Density-matrix bounds for cyclic ozone (O₃) as the orbital space grows

The model geometry is D3h, with these bond lengths in Å: O1–O2, O1–O3, O2–O3 1.40. H(M) is the Coulomb Hamiltonian of 10 electrons in the 5 highest filled orbitals of restricted Hartree–Fock/cc-pVDZ and the first M − 5 of their MP2 natural virtual orbitals, with 7 inner orbitals (4 a₁, 1 b₁, 2 b₂) kept full. This finite model is defined by its integrals in double precision, and its lower bounds say nothing about the continuum.

Orbitals (C2v labels; main atomic weights; outer means beyond the valence shells):
1 (a₁): σ(O–O); O 2p 78%, O 2s 21%
2 (a₁): σ(O2–O3); O2/O3 2p 76%, O1 2p 18%
3 (b₂): σ(O1–O2, O1–O3); O2/O3 2p 50%, O1 2p 44%
4 (a₂): π*(O2–O3); O2/O3 2p 100%
5 (b₁): π*(O1–O2, O1–O3); O1 2p 67%, O2/O3 2p 33%
6 (b₂): σ*(O–O); O 2p 99%
7 (a₁): σ*(O1–O2, O1–O3); O1 2p 41%, O2/O3 2p 36%, non-valence 11%
8 (b₂): σ*(O2–O3); O2/O3 2p 67%, O2/O3 2s 12%, non-valence 11%
9 (b₁): outer O p
10 (a₂): outer O2/O3 p
11 (b₁): outer O1 p

E(M) is its lowest singlet eigenvalue, in millihartree (mEh) from the Hartree–Fock determinant Φ, at −224.2576 hartree. How tight are the lower bounds at M = 6, 8, 9 and 11, and does a bound for one space hold in the next?

Energy bounds are rounded outwards (lower ones down, upper ones up), and the tabulated MP2, CCSD and CCSD(T) energies towards E. The gaps and percentages that follow come from the printed numbers, and are rounded up where marked ≤.

⟨H⟩ is linear in the one- and two-electron density matrices (the moments), so its minimum under conditions that every state obeys is a lower bound, here certified in interval arithmetic. The minimizing moments are called the optimum. With annihilators a, occupations n = a†a and their total N, ⟨B†B⟩ ≥ 0 for any linear combination B of monomials aa (D), a†a† (Q) or a†a (G). For aaa (T1) or a†aa (T2), the three-electron terms cancel in ⟨B†B + BB†⟩ ≥ 0. The moments are spin-invariant, and obey the sum rules ⟨X(N − 10)⟩ = ⟨XS_z⟩ = 0 for X = 1 or a†a.

The MP2 occupations of orbitals 6 to 11 are 0.068, 0.041, 0.041, 0.016, 0.0081, 0.0081. Full CI gives the trial states Ψ, which are numerically exact.
M | determinants | totally symmetric singlet functions | distinct moments | E ≤
6 | C(6,5)² = 36 | 8 | 117 | −35.9334
8 | C(8,5)² = 3,136 | 320 | 334 | −148.837
9 | C(9,5)² = 15,876 | 1,374 | 492 | −176.519
11 | C(11,5)² = 213,444 | 15,396 | 1,027 | −203.175

Lower bounds, each with its gap over the correlation energy −E(M) and its seconds:
M | DQ | DQG | DQG+T1 | DQG+T1+T2
6 | −35.9335 (≤ 0.00028%, 0.03) | −35.9335 (≤ 0.00028%, 0.06) | −35.9335 (≤ 0.00028%, 0.09) | −35.9335 (≤ 0.00028%, 0.3)
8 | −1217 (718%, 0.08) | −159.22 (7.0%, 0.1) | −155.66 (4.6%, 0.3) | −150.124 (0.86%, 1.9)
9 | −1538 (771%, 0.1) | −195.80 (11%, 0.2) | −188.70 (6.9%, 0.6) | −177.923 (0.80%, 4.7)
11 | −1778 (775%, 0.4) | −226.2 (11%, 0.8) | −215.95 (6.3%, 2.1) | −204.798 (0.80%, 21)
At M = 6 there are only two holes, for which Q is exact.

At M = 8 (moments are uncertified), the DQG optimum violates T1, for example on orbitals 1 [σ(O–O)], 7 [σ*(O1–O2, O1–O3)] and 8 [σ*(O2–O3)]. For B = a₈↑a₇↑a₁↑ (braces are anticommutators), {B†, B} = n₁↑n₇↑n₈↑ + (1−n₁↑)(1−n₇↑)(1−n₈↑) = 1 − n₁↑ − n₇↑ − n₈↑ + n₁↑n₇↑ + n₁↑n₈↑ + n₇↑n₈↑ has the mean 0.002 in Ψ, but −0.002 in that optimum. Alone, this inequality gives E ≥ −159.18, closing 0.4% of the gap.

At M = 8, the DQG optimum violates T2, for example on orbitals 1 [σ(O–O)], 2 [σ(O2–O3)], 3 [σ(O1–O2, O1–O3)], 6 [σ*(O–O)], 7 [σ*(O1–O2, O1–O3)] and 8 [σ*(O2–O3)]. Take B₁ = a†₁↓a₇↑a₃↑, B₂ = a†₁↓a₈↑a₂↑ and B₃ = a†₁↓a₆↑a₁↑.
rounded mean of | Ψ | DQG
{B₁†, B₁} = (1−n₁↓)n₃↑n₇↑ + n₁↓(1−n₃↑)(1−n₇↑) = n₁↓ − n₁↓n₃↑ − n₁↓n₇↑ + n₃↑n₇↑ | 0.0241 | 0.0339
{B₂†, B₂} = (1−n₁↓)n₂↑n₈↑ + n₁↓(1−n₂↑)(1−n₈↑) | 0.0241 | 0.0339
{B₃†, B₃} = n₁↑(1−n₁↓)n₆↑ + (1−n₁↑)n₁↓(1−n₆↑) | 0.0193 | 0.0058
{B₁†, B₂} = [(1−n₁↓) + n₁↓]a†₃↑a†₇↑a₈↑a₂↑ = a†₃↑a†₇↑a₈↑a₂↑ | 0.0045 | 0.0049
{B₁†, B₃} = [(1−n₁↓) + n₁↓]a†₃↑a†₇↑a₆↑a₁↑ = a†₃↑a†₇↑a₆↑a₁↑ | 0.0130 | 0.0139
{B₂†, B₃} = [(1−n₁↓) + n₁↓]a†₂↑a†₈↑a₆↑a₁↑ = a†₂↑a†₈↑a₆↑a₁↑ | −0.0130 | −0.0139
For B = B₁ − B₂ − 2B₃, the last column gives ⟨B†B + BB†⟩ = 0.0339 + 0.0339 + 4×0.0058 − 2×0.0049 − 4×0.0139 − 4×0.0139 = −0.0300, against 0.0124 in Ψ. Alone, this 3×3 block gives E ≥ −158.65, closing 5.5% of the gap.

The best bounds enclose the fall in E at each step. The last two columns name the first trial state that lies below the smaller space's lower bound.
step | at least | at most | undercuts DQG | undercuts DQ
6 → 8 | −35.9335 − (−148.837) = 112.9035 | −35.9334 − (−150.124) = 114.1906 | M = 8 | M = 8
8 → 9 | −150.124 − (−176.519) = 26.395 | −148.837 − (−177.923) = 29.086 | M = 9 | none here
9 → 11 | −177.923 − (−203.175) = 25.252 | −176.519 − (−204.798) = 28.279 | M = 11 | none here
So a bound does not carry over: the best one for M = 6, 8 or 9 is provably false in the next space.

Floating-point approximations, and the side of E(M) on which the bounds put them:
M | MP2 | CCSD | CCSD(T)
6 | −22.0 above | −35.9335 undecided | −35.9335 undecided
8 | −118.7 above | −147.20 above | −147.98 above
9 | −156.1 above | −174.2 above | −175.14 above
11 | −188.9 above | −199.9 above | −201.42 above
With all 30 virtual orbitals, MP2 gives −308.7.